A moment bootstrap for the Hubbard model on the Bernal stack of honeycomb lattices at n = 1

Spin-½ electrons move on an infinite three-dimensional lattice with sites A, B, C and D in each cell. Each cell's bonds, with the far end's cell offset in brackets, are of two types:
  α (in the layers): A–B, C–D, B–A(1,0,0), D–C(1,0,0), B–A(0,1,0), D–C(0,1,0)
  β (between layers): B–C, C–B(0,0,1)
Coordination numbers are 3 for A and D, and 5 for B and C.

  H = −Σ_bonds t T_ij + Σ_sites (U/2) q_i²,

with T_ij = Σ_σ (c†_iσ c_jσ + h.c.) and q_i = n_i − 1. Here t = 1 and U = 5. There is n = 1 electron per site, and e is the ground-state energy per site. Which families of operators raise the lower bound on e most?

Bounds on e are rounded outwards (lower ones down, upper ones up). Gaps and percentages come from the rounded bounds.

For any operators O_a, the matrix ⟨O_a† O_b⟩ is positive semidefinite. The expectation values (moments) of a ground state averaged over the symmetries of H, particle–hole included, obey this. So the least energy of all symmetric moments that do, and that have the given density, is a lower bound, which a sum of squares certifies. Sites are named by position, so B100 is site B of cell (1,0,0). The equations of motion
  [c↑(A110), H] = −[c↑(B010) + c↑(B100) + c↑(B110)] + 5(n↓(A110) − ½) c↑(A110),
  [c↑(B001), H] = −[c↑(C000) + c↑(A001) + c↑(C001) + c↑(A011) + c↑(A101)] + 5(n↓(B001) − ½) c↑(B001)
suggest which O to try.

Positive density matrices on single bonds, kept throughout, give e ≥ −2.9408. At that optimum the amplitudes g = ⟨c†_i↑ c_j↑⟩ around site B have Σg² = 5 × 0.4772² ≈ 1.139, above Pauli's limit ⟨n↑⟩(1 − ⟨n↑⟩) = 0.500 × 0.500 ≈ 0.250. Operators are taken from windows: those of radius 0 to 2, counted in bonds, around the sites A000 B000 A010 A100 hold 4, 12 and 41 sites. Taking as O every c_i and c†_i in the largest window gives −1.6170. That optimum has Σg² = 3 × 0.233² + 2 × 0.182² ≈ 0.229. The site is empty, spin up, spin down or doubly occupied with probabilities 0.0288, 0.4712, 0.4712 and 0.0288, for which Cauchy–Schwarz allows 0.4712(√0.0288 + √0.0288)² ≈ 0.054, so no state has these moments. Adding b_iσ = (2n_i,−σ − 1)c_iσ gives −0.9993. With windows of radius 0, 1 and 2 this bound is −2.0230, −1.0752 and −0.9993.

Upper bounds come from trial states. Uncorrelated sites, filled at random so as to minimize just the on-site terms, have energy 0. A Hartree–Fock state (local spins up to 0.40, hardly any net spin) gives e ≤ −0.7148. Separate rods holding 3/4 of the bonds, in matrix-product states of bond dimension 50, give e ≤ −0.5920. A gap is the distance from a lower bound to −0.7148, relative to the energy 0.7148 gained over the uncorrelated sites.

Each round now tries every remaining family and keeps the best. One-site operators fill the window of radius 2, and the others that of radius 1, which has 11 bonds. Here a pair i, j is a bond; a triple i, j, k is any three connected sites; l is two bonds from i; S is the spin. Adjoints and all spin components are included. The 4-site ρ is the density matrix of the sites B000 C000 D000 A010. A ground state also has ⟨[H, O]⟩ = 0, which is tried for number-conserving O of low degree whose equation needs no new moments. Trials above a size limit were skipped. Each entry is the rise of the rounded lower bound, in percent of the distance 0.2845 from −0.9993 to the upper bound, and 0 stands for anything under 0.05.
family | new moments at first | round 1 | round 2 | round 3 | round 4 | round 5 | round 6
{n_i, n_i², S_i, c†_i c_j} | 193 | 0 | 0 | 0 | 0 | 0.1 | 0.1
{c_i c_i, c_i c_j} | 60 | 0 | 0 | 0 | 0 | 0 | 0.5
q_i c_j | 92 | 6.5 | 0.6 | 0.3 | 0.2 | 0.2 | 1.9
S_i c_j | 102 | 26.7 | kept | kept | kept | kept | kept
c†_i c_j c_j | 91 | 0.6 | 0.1 | 0.1 | 0.2 | 0.2 | kept
{c†_i b_j, b†_i b_j} | 141 | 0 | 0 | 0 | 0 | 0 | 0
S_i b_j | 102 | 9.5 | 3.3 | 4.0 | kept | kept | kept
q_i b_j | 92 | 5.7 | 0.3 | 0.5 | 0.3 | 0.2 | 0.2
c†_i c_j c_k | 660 | 1.1 | 2.5 | 1.0 | not tried | not tried | not tried
S_i c_l | 244 | 1.3 | 3.6 | kept | kept | kept | kept
4-site ρ | 264 | 0 | 0.5 | 0 | 0.2 | 0.1 | 0.1
⟨[H, O]⟩ = 0 | 0 | 0.1 | 0.8 | 0.8 | 0.7 | kept | kept
Once S_i c_j is in, the gain from S_i c_l grows from 1.3% to 3.6%. Once c†_i c_j c_j is in, the gain from q_i c_j grows from 0.2% to 1.9%. Most of what q_i c_j offered in round 1 is also supplied by S_i c_j.

In the ladder each row adds to those above it. The last columns are some uncertified means at one optimum. Sums and limits use their unrounded values.
added | moments | largest matrix | seconds for this solve alone | lower bound | gap | q_i² on A and D | q_i² on B and C | T_ij on α | T_ij on β | S_i·S_j on β | Σg² | its Cauchy–Schwarz limit
bonds only | 14 | 4 | <0.1 | −2.9408 | 311% | 0.351 | 0.351 | 1.909 | 1.909 | −0.487 | 1.139 | 0.228
c_i | 32 | 41 | <0.1 | −1.6170 | 126% | 0.058 | 0.058 | 0.931 | 0.728 | −0.616 | 0.229 | 0.054
b_i | 83 | 82 | 0.1 | −0.9993 | 40% | 0.155 | 0.237 | 0.774 | 0.656 | −0.328 | 0.166 | 0.181
S_i c_j | 185 | 104 | 0.2 | −0.9233 | 29% | 0.192 | 0.253 | 0.775 | 0.634 | −0.159 | 0.163 | 0.189
S_i c_l | 485 | 148 | 0.6 | −0.9130 | 28% | 0.197 | 0.258 | 0.778 | 0.631 | −0.088 | 0.163 | 0.191
S_i b_j | 690 | 170 | 2 | −0.9016 | 26% | 0.201 | 0.264 | 0.772 | 0.648 | −0.089 | 0.164 | 0.194
⟨[H, O]⟩ = 0 | 690 | 170 | 1 | −0.8995 | 26% | 0.203 | 0.262 | 0.784 | 0.608 | −0.086 | 0.161 | 0.193
c†_i c_j c_j | 860 | 192 | 2 | −0.8988 | 26% | 0.199 | 0.260 | 0.779 | 0.609 | −0.086 | 0.160 | 0.193
q_i c_j | 1042 | 214 | 4 | −0.8933 | 25% | 0.203 | 0.280 | 0.790 | 0.623 | −0.083 | 0.166 | 0.202
A spin with five neighbours has Σ_j S_i·S_j ≥ −1.75. In the row 'b_i', site B holds a spin with probability 0.762, which allows −1.334, yet the sum is −1.858. The later rows respect this to 0.01 at that site.

From the bound −0.8933 after round 6, leaving out c_i costs 0.1660; b_i costs 0.1455; S_i c_j costs 0.0380; S_i c_l costs 0.0125; S_i b_j costs 0.0101; ⟨[H, O]⟩ = 0 costs 0.0068; c†_i c_j c_j costs 0.0056; q_i c_j costs 0.0055.

The gap 0.1785 of the best bound splits among the terms of H by the difference of their uncertified means:
term | coefficient per site | mean in the bound | in the best trial state | part of the gap
q_i² on A and D | 1.25 | 0.2031 | 0.1865 | −0.0208
q_i² on B and C | 1.25 | 0.2799 | 0.2754 | −0.0056
T_ij on α bonds | −1.5 | 0.7902 | 0.6602 | 0.1950
T_ij on β bonds | −0.5 | 0.6235 | 0.6037 | 0.0099

Result: −0.8933 ≤ e ≤ −0.7148, a gap of 25%.